The vorticity at which a superconducting ring nucleates in a non-uniform field

The linearized Ginzburg–Landau operator H = (−i∇ − A)² acts on the continuum ring 2/3 < r < 1, with ψ = 0 at r = 2/3 and ∂ψ/∂r = 0 at r = 1. The field is B = 8 − 4r², in the hole too, so A_φ = 4r − r³. Which angular factor e^(imφ) has the lowest level E, and what is E?

Bounds are rounded outwards (lower ones down, upper ones up). Gaps come from the printed numbers.

The enclosed flux is Φ = 4r² − r⁴ quanta, and sector m has the potential (m − Φ)²/r². Since 128/81 ≤ Φ ≤ 3, any m < 1 or m > 3 has a higher potential everywhere than the nearer of those two, and can't be lowest. Put r = 2/3 + (1/3)x and call the radial function f(x). For f > 0 obeying the boundary conditions, a sector's lowest level lies within the range of Hf/f (Barta). When its numerator and denominator are expanded in x^j(1 − x)^(n − j), with n the larger degree, Hf/f is a weighted mean of the ratios of their coefficients. Numerical solutions suggest separating the sectors at 19.23.

m = 3: Hf = [−(26244 + 26244x + 6561x²)f″ − (13122 + 6561x)f′ + (13225 − 25760x + 9784x² + 4528x³ − 1418x⁴ − 416x⁵ + 40x⁶ + 16x⁷ + x⁸)f]/(2916 + 2916x + 729x²), with f′(1) = 0.
  f = x(156 − 39x − 29x² − 13x³ + 17x⁴ − 4x⁵), f′ = 156 − 78x − 87x² − 52x³ + 85x⁴ − 24x⁵,
  Hf/f = (8676588 + 6291315x − 286712x² − 4624455x³ + 553952x⁴ + 185866x⁵ + 274090x⁶ + 69274x⁷ − 38438x⁸ − 2423x⁹ + 2107x¹⁰ + 99x¹¹ − 47x¹² − 4x¹³)/(454896 + 341172x − 84564x² − 150903x³ − 9477x⁴ + 28431x⁵ + 729x⁶ − 2916x⁷).
The ratios are 8676588/454896 ≈ 19.074, 119086959/6254820 ≈ 19.039, 751982932/39491388 ≈ 19.042, 2888952671/151536501 ≈ 19.064, 7526389962/394138953 ≈ 19.096, 14030733160/733530735 ≈ 19.128, 19243900218/1004682285 ≈ 19.154, 19652327694/1025088453 ≈ 19.171, 14938006176/778959099 ≈ 19.177, 8345457054/435312873 ≈ 19.171, 3330878517/173859939 ≈ 19.158, 899680041/46984050 ≈ 19.149, 147504402/7698240 ≈ 19.161, 11101212/577368 ≈ 19.227, all below 19.23.

m = 1: Hf = [−(26244 + 26244x + 6561x²)f″ − (13122 + 6561x)f′ + (2209 + 10528x + 13672x² + 1936x³ − 1742x⁴ − 416x⁵ + 40x⁶ + 16x⁷ + x⁸)f]/(2916 + 2916x + 729x²).
  f = x(24 − 6x − 8x² + 3x³), f′ = 24 − 12x − 24x² + 12x³,
  Hf/f = (1627656 + 1026738x − 382568x² − 428093x³ − 131216x⁴ + 25996x⁵ + 23200x⁶ − 1754x⁷ − 1640x⁸ − 14x⁹ + 40x¹⁰ + 3x¹¹)/(69984 + 52488x − 23328x² − 18954x³ + 2916x⁴ + 2187x⁵).
The ratios are 1627656/69984 ≈ 23.26, 18930954/822312 ≈ 23.02, 99405892/4350672 ≈ 22.85, 310895245/13680414 ≈ 22.73, 643006632/28404756 ≈ 22.64, 922577220/40887423 ≈ 22.56, 935961912/41633190 ≈ 22.48, 670483008/29985957 ≈ 22.36, 331813584/14970744 ≈ 22.16, 107816184/4934601 ≈ 21.85, 20645280/966654 ≈ 21.36, 1758348/85293 ≈ 20.62, all above 19.23.

m = 2: Hf = [−(26244 + 26244x + 6561x²)f″ − (13122 + 6561x)f′ + (1156 − 7616x + 11728x² + 3232x³ − 1580x⁴ − 416x⁵ + 40x⁶ + 16x⁷ + x⁸)f]/(2916 + 2916x + 729x²).
  f = x(340 − 85x − 91x² + 12x³ + 17x⁴ − 5x⁵), f′ = 340 − 170x − 273x² + 48x³ + 85x⁴ − 30x⁵,
  Hf/f = (19183744 + 13675434x − 3428809x² − 6552514x³ − 409073x⁴ + 885212x⁵ + 468980x⁶ + 17240x⁷ − 52672x⁸ − 233x⁹ + 2861x¹⁰ + 84x¹¹ − 63x¹² − 5x¹³)/(991440 + 743580x − 265356x² − 292329x³ + 18225x⁴ + 43740x⁵ − 2187x⁶ − 3645x⁷).
The ratios are 19183744/991440 ≈ 19.35, 263064106/13632300 ≈ 19.30, 1657008431/85989924 ≈ 19.27, 6344860015/329416875 ≈ 19.26, 16470453732/854967555 ≈ 19.26, 30595405298/1587324600 ≈ 19.27, 41825263830/2168583273 ≈ 19.29, 42588991926/2207132064 ≈ 19.30, 32293006992/1673315253 ≈ 19.30, 18005012829/933222060 ≈ 19.29, 7174535148/372107115 ≈ 19.28, 1935110088/100439433 ≈ 19.27, 316782576/16446240 ≈ 19.26, 23790186/1233468 ≈ 19.29, all above 19.23.

So the ground state has m = 3. Polynomials fitted to flatten Hf/f about the numerical energies, checked exactly, for it and for m = 2, which lies about 0.118 higher:
degree | E ≥ | E ≤ | m = 2 level ≥ | ≤ | E's gap/splitting | seconds
3 | 16.5 | 23.2 | 13 | 25 | 57 | 0.009
4 | 18.1 | 21.1 | 18.9 | 20.0 | 25 | 0.02
6 | 19.142 | 19.185 | 19.266 | 19.295 | 0.36 | 0.02
8 | 19.16221 | 19.16314 | 19.280539 | 19.280585 | 0.0079 | 0.03
11 | 19.1626646 | 19.1626680 | 19.28056108 | 19.28056181 | 2.9e-5 | 0.04
15 | 19.1626662595 | 19.1626662606 | 19.28056144483 | 19.28056144500 | 9.3e-9 | 0.07

The candidate sectors' lowest levels are about 21.892 (m = 1), 19.281 (m = 2) and 19.163 (m = 3).

The lowest sector as B is scaled:
factor | m | lower | upper
0.3 | 1 | 18.8707 | 18.8708
0.55 | 1 | 19.0265 | 19.0266
0.85 | 2 | 18.9091 | 18.9092
1 | 3 | 19.1626 | 19.1627
1.1 | 3 | 18.9809 | 18.9810
So E is lower at factor 0.85 than at 0.55, although the field is stronger.